The equation of state of the extended Hubbard model on the diamond chain

Spin-½ electrons move on an infinite one-dimensional lattice with sites A, B and C in each cell. Each cell's bonds, with the far end's cell offset in brackets, are A–B, A–C, B–A(1), C–A(1). Coordination numbers are 4 for A, and 2 for B and C.

  H = Σ_bonds [−t T_ij + V n_i n_j] + Σ_sites U d_i,

with T_ij = Σ_σ (c†_iσ c_jσ + h.c.), n_i = n_i↑ + n_i↓ and d_i = n_i↑ n_i↓. Here t = 1, V = 0.5 and U = 6. Let e(n) be the ground-state energy per site at n electrons per site. What do bounds on it prove about the chemical potential, the charge gap at n = 5/3 and phase separation?

Bounds are rounded outwards (lower ones down, upper ones up), the lines' intercepts down, trial values Φ up and the exact e(2) in the safe direction. Percentages come from the printed numbers.

Lower bounds come from Anderson's argument. In a symmetry-averaged state equivalent terms have equal means, so one cell of H − μ Σ n_i has the same mean as any cluster operator h with the same total coefficient for each type of term. That mean is at least the lowest level of h over all particle numbers. The equivalent sites are B ~ C. The coefficients are optimized on the sites A0 B0 C0 A1, and then on A0 B0 C0 A1 B1 C1 A2 B2, in 4 s a point. Sites are named by position, so B1 is site B of cell 1. Upper bounds are from matrix-product states of bond dimension up to 56. The gap between the two is given relative to the energy that the upper bound gains over uncorrelated sites, filled at random so as to minimize just the on-site terms.

At n = 5/3, with sites numbered from 1 as listed, the coefficients on four sites, at μ = 10.81, round to
  h = −4(T_12 + T_13 + T_24 + T_34)/4 + 6(d_1 + d_4)/2 + 12(d_2 + d_3)/2 + 2(n_1 n_2 + n_1 n_3 + n_2 n_4 + n_3 n_4)/4 − 10.81(n_1 + n_4)/2 − 21.62(n_2 + n_3)/2.
With 0, 1, 2, … electrons the lowest levels are about 0.00, −11.47, −22.36, −29.16, −34.21, −37.57, −39.586, −39.586, −38.86. The proved minimum gives e ≥ [−39.5862 + 10.81 × 5]/3 ≥ 4.8212. A separate certificate, not shown, has less rounded coefficients, and its own minimum over all particle numbers gives 4.8213.

The table's other lower bounds, including all those on 8 sites, come from separate certificates that are not shown. Unless stated otherwise, what follows uses the better lower bound in each row. Each certificate holds at every density, as a line of slope μ below e(n).
n | lower bound, 4 sites | lower bound, 8 sites | upper bound | uncorrelated sites | gap | the better bound's line
1/6 | −0.4715 | −0.4504 | −0.4336 | 0.0185 | 3.7% | −0.0638 − 2.32n
1/3 | −0.8150 | −0.7425 | −0.7029 | 0.0741 | 5.1% | −0.3822 − 1.081n
2/3 | −0.7856 | −0.6565 | −0.6298 | 0.2963 | 2.9% | −1.8399 + 1.775n
1 | −0.0311 | 0.1316 | 0.1637 | 0.6667 | 6.4% | −4.3324 + 4.464n
4/3 | 2.0158 | 2.1759 | 2.2334 | 3.1852 | 6.0% | −6.5548 + 6.548n
5/3 | 4.8213 | 4.8810 | 4.9080 | 5.8519 | 2.9% | −11.9524 + 10.1n
11/6 | 6.6666 | 6.6898 | 6.7044 | 7.2407 | 2.7% | −14.3441 + 11.473n
Exactly, e(0) = 0 and e(2) = 26/3.

Since e is convex, its slopes on either side of n lie between those of any chords to a lower and a higher density. The best chords give:
  n = 1/6: μ ≥ (−0.4504 − 0)/(1/6) ≥ −2.71 and μ ≤ (−0.7029 + 0.4504)/(1/6) ≤ −1.51
  n = 1/3: μ ≥ (−0.7425 + 0.4336)/(1/6) ≥ −1.86 and μ ≤ (−0.6298 + 0.7425)/(1/3) ≤ 0.34
  n = 2/3: μ ≥ (−0.6565 + 0.7029)/(1/3) ≥ 0.13 and μ ≤ (0.1637 + 0.6565)/(1/3) ≤ 2.47
  n = 1: μ ≥ (0.1316 + 0.6298)/(1/3) ≥ 2.28 and μ ≤ (2.2334 − 0.1316)/(1/3) ≤ 6.31
  n = 4/3: μ ≥ (2.1759 − 0.1637)/(1/3) ≥ 6.03 and μ ≤ (4.9080 − 2.1759)/(1/3) ≤ 8.20
  n = 5/3: μ ≥ (4.8810 − 2.2334)/(1/3) ≥ 7.94 and μ ≤ (6.7044 − 4.8810)/(1/6) ≤ 10.95
  n = 11/6: μ ≥ (6.6898 − 4.9080)/(1/6) ≥ 10.69 and μ ≤ (8.6667 − 6.6898)/(1/6) ≤ 11.87
The charge gap at n = 5/3, the jump of the slope, is at most 10.95 − 7.94 = 3.01. Chords cannot show that it is positive.

If two densities coexist, e is linear between them. That rules out these pairs, and any that enclose them:
  0 and 1/3: mixed with weights 1/2 and 1/2, they have energy at least −0.3713, but e(1/6) ≤ −0.4336;
  1/6 and 2/3: mixed with weights 2/3 and 1/3, they have energy at least −0.5191, but e(1/3) ≤ −0.7029;
  1/3 and 1: mixed with weights 1/2 and 1/2, they have energy at least −0.3055, but e(2/3) ≤ −0.6298;
  2/3 and 4/3: mixed with weights 1/2 and 1/2, they have energy at least 0.7597, but e(1) ≤ 0.1637;
  1 and 5/3: mixed with weights 1/2 and 1/2, they have energy at least 2.5063, but e(4/3) ≤ 2.2334;
  4/3 and 11/6: mixed with weights 1/3 and 2/3, they have energy at least 5.1851, but e(5/3) ≤ 4.9080;
  5/3 and 2: mixed with weights 1/2 and 1/2, they have energy at least 6.7738, but e(11/6) ≤ 6.7044.

At a given μ the density minimizes e − μn. A line a + sn and a trial value Φ of e − μn then require a + (s − μ)n ≤ Φ.
  At μ = 0.5 the state with n = 2/3 reaches −0.9631, so n ≥ (−0.9631 + 0.3822)/(−1.081 − 0.5) ≥ 0.36 and n ≤ (−0.9631 + 1.8399)/(1.775 − 0.5) ≤ 0.69.
  At μ = 3 the state with n = 1 reaches −2.8363, so n ≥ (−2.8363 + 1.8399)/(1.775 − 3) ≥ 0.81 and n ≤ (−2.8363 + 4.3324)/(4.464 − 3) ≤ 1.03.
  At μ = 6 the state with n = 1 reaches −5.8363, so n ≥ (−5.8363 + 4.3324)/(4.464 − 6) ≥ 0.97 and n ≤ (−5.8363 + 6.5548)/(6.548 − 6) ≤ 1.32.
  At μ = 8.5 the state with n = 5/3 reaches −9.2586, so n ≥ (−9.2586 + 6.5548)/(6.548 − 8.5) ≥ 1.38 and n ≤ (−9.2586 + 11.9524)/(10.1 − 8.5) ≤ 1.69.